Gap of a valence-bond solid of spins 2 and 3

An infinite chain repeats the sites A, B, C, D, of spins 2, 2, 3, 3. H = Σhᵢ has P(4) on AB, P(3) + 2P(4) + 3P(5) on BC, P(4) + 2P(5) + 3P(6) on CD and P(3) + 2P(4) + 3P(5) on DA, where P(J) projects two neighbours on total spin J. Bound the bulk gap Δ.

All bounds are rounded outwards (lower ones down, upper ones up). The percentage width comes from the printed bounds, as does the percentage after “at least”, which is rounded down.

The ground state Ω has n = 1, 3, 3, 3 spin-½ singlets on AB, BC, CD, DA, which caps J at 3, 2, 3, 2, and is unique by the AKLT argument. With x = Sᵢ·Sᵢ₊₁:
AB: J = 0, 1, 2, 3, 4 has x = −6, −5, −3, 0, 4, so h = (x + 6)(x + 5)(x + 3)x/2520
BC, DA: J = 1, 2, 3, 4, 5 has x = −8, −6, −3, 1, 6, so h = (x + 8)(x + 6)(5x² − 56x + 291)/7560
CD: J = 0, 1, 2, 3, 4, 5, 6 has x = −12, −11, −9, −6, −2, 3, 9, so h = (x + 12)(x + 11)(x + 9)(x + 6)(35x² − 497x + 1836)/7484400

Upper bounds. The single mode ΣuᵢSᵢᶻΩ is orthogonal to Ω. Sᵢᶻ raises a bond's total spin J by at most 1, so the bond costs K|uᵢ − uᵢ₊₁|², with K the product of the top J's probability, the mean squared matrix element and the first penalty. Correlations are ⟨SᵢᶻSⱼᶻ⟩ = (Sᵢ+1)(Sⱼ+1)/3 times −n/(n+2) for each bond between.
bond | J: probability | squared element | K | −n/(n+2)
AB | 0: 1/10, 1: 27/100, 2: 7/20, 3: 7/25 | 3 → 4: 3/7 | 3/25 | −1/3
BC | 1: 3/5, 2: 2/5 | 2 → 3: 6/5 | 12/25 | −3/5
CD | 0: 1/7, 1: 12/35, 2: 12/35, 3: 6/35 | 3 → 4: 11/7 | 66/245 | −3/5
DA | 1: 3/5, 2: 2/5 | 2 → 3: 6/5 | 12/25 | −3/5
For uᵢ = (−1)ⁱ a cell has energy 6612/1225 and squared norm 1406/29, so Δ ≤ 0.112. Multiplying uᵢ by 1, 1, 2, 2 on A, B, C, D changes these to 16452/1225 and 3606/29, so Δ ≤ 0.109. Optimizing a plane wave that alters Ω's matrix-product tensors on 1, 2 sites (34, 180 parameters, 0.2 s) gives Δ ≤ 0.102, 0.0763 at a phase per cell of 0. On 1 site, waves with Sᶻ = 0, 1, 2 give 0.102, 0.102, 0.334.

On three sites the penalized spins of the two bonds overlap by 6j symbols. The lowest sectors of h₁ + h₂ with several states in which both bonds can be penalized:
sites | total spin | bond spins | overlaps | least nonzero level
ABC | 2 | 4 × 3,4 | [[√21/14,1/14]] | 196E³ − 784E² + 957E − 348 = 0, E = 0.6688
ABC | 3 | 4 × 3,4,5 | [[√385/35,√55/35,√5/70]] | 980E⁴ − 6860E³ + 16261E² − 14759E + 3762 = 0, E = 0.4098
ABC | 4 | 4 × 3,4,5 | [[√231/21,3/7,1/√84]] | 588E⁴ − 4116E³ + 9451E² − 7529E + 990 = 0, E = 0.1623
BCD | 2 | 3,4,5 × 4 | [[√385/35], [√55/35], [√5/70]] | 980E⁴ − 6860E³ + 16261E² − 14759E + 3762 = 0, E = 0.4098
BCD | 3 | 3,4,5 × 4,5 | [[√77/14,√77/21], [1/2,1/7], [1/7,1/42]] | 0.09678
BCD | 4 | 3,4,5 × 4,5,6 | [[√231/154,2/3,√286/66], [69√55/770,4√105/105,√(13/2310)], [3√2145/385,√455/210,1/√6930]] | 0.6090
DAB has the same least levels as ABC.
CDA has the same least levels as BCD.
Over all sectors, listed or not, the nonzero levels are at least 0.1622 on ABC and DAB; 0.0967 on BCD and CDA. As H² ≥ Σ(hᵢ + hᵢ₊₁)² − Σhᵢ², and h² is at most its largest weight times h, H² ≥ γH holds with γ, set by CD, equal to 0.0967 + 0.0967 − 3, which is not positive.

Lower bounds. Let εₘ be the least nonzero level of m consecutive terms with open ends. Terms more than 1 apart commute, so their products are ≥ 0, and ‖h‖ ≤ 3. Squaring the block and adding its translates, as Knabe did, then gives Δ ≥ (mεₘ − 3)/(m − 1), which no length below makes positive. More flexibly, a semidefinite program makes Σᵢⱼhᵢhⱼ/(m − |i − j|) − γΣhᵢ/m + Y⊗1 − 1⊗Y ≥ 0 on the block, where Y acts on the excited states of m − 1 terms, within each total spin. Over all translates Y cancels and only distant products are missing, so H² ≥ γH and Δ ≥ γ.
m | largest matrix | εₘ ≥ | its total spin and sites | unknowns in Y | γ | seconds
2 | 5 | 0.0967 | 3, BCD | 10 | fails (≈ −0.88) | 0.1
3 | 22 | 0.0832 | 1, BCDA | 206 | fails (≈ −0.052) | 0.8
4 | 120 | 0.0846 | 3, ABCDA | 4585 | 0.0623 | 29

What mattered at m = 4. Each version of that inequality is limited by a worst block state (uncertified), whose products at distance 0, 1, … add up to about the best γ, in units of its energy. With Y = 0 it has 21, 29, 29, 21% of its energy on successive terms (averaged over degenerate states), whereas Y forces equal shares, on average over where the block starts.
version | % of its energy in the leading parts of h | products by distance | γ
Y = 0 | CD(4): 35, BC(3): 21, DA(3): 21, AB(4): 12, the rest: 11 | 1.110, −1.422, 0.137, 0.003 | none
no products beyond distance 1 | CD(4): 30, BC(3): 19, DA(3): 19, AB(4): 17, the rest: 15 | 1.150, −1.435 | none
full | CD(4): 39, BC(3): 20, DA(3): 20, AB(4): 14, the rest: 7 | 1.0696, −1.1964, 0.1851, 0.0041 | 0.0623

So 0.0623 ≤ Δ ≤ 0.0763, a width of 18% of the upper bound. The bound from the best explicit u above is too high by at least 42%.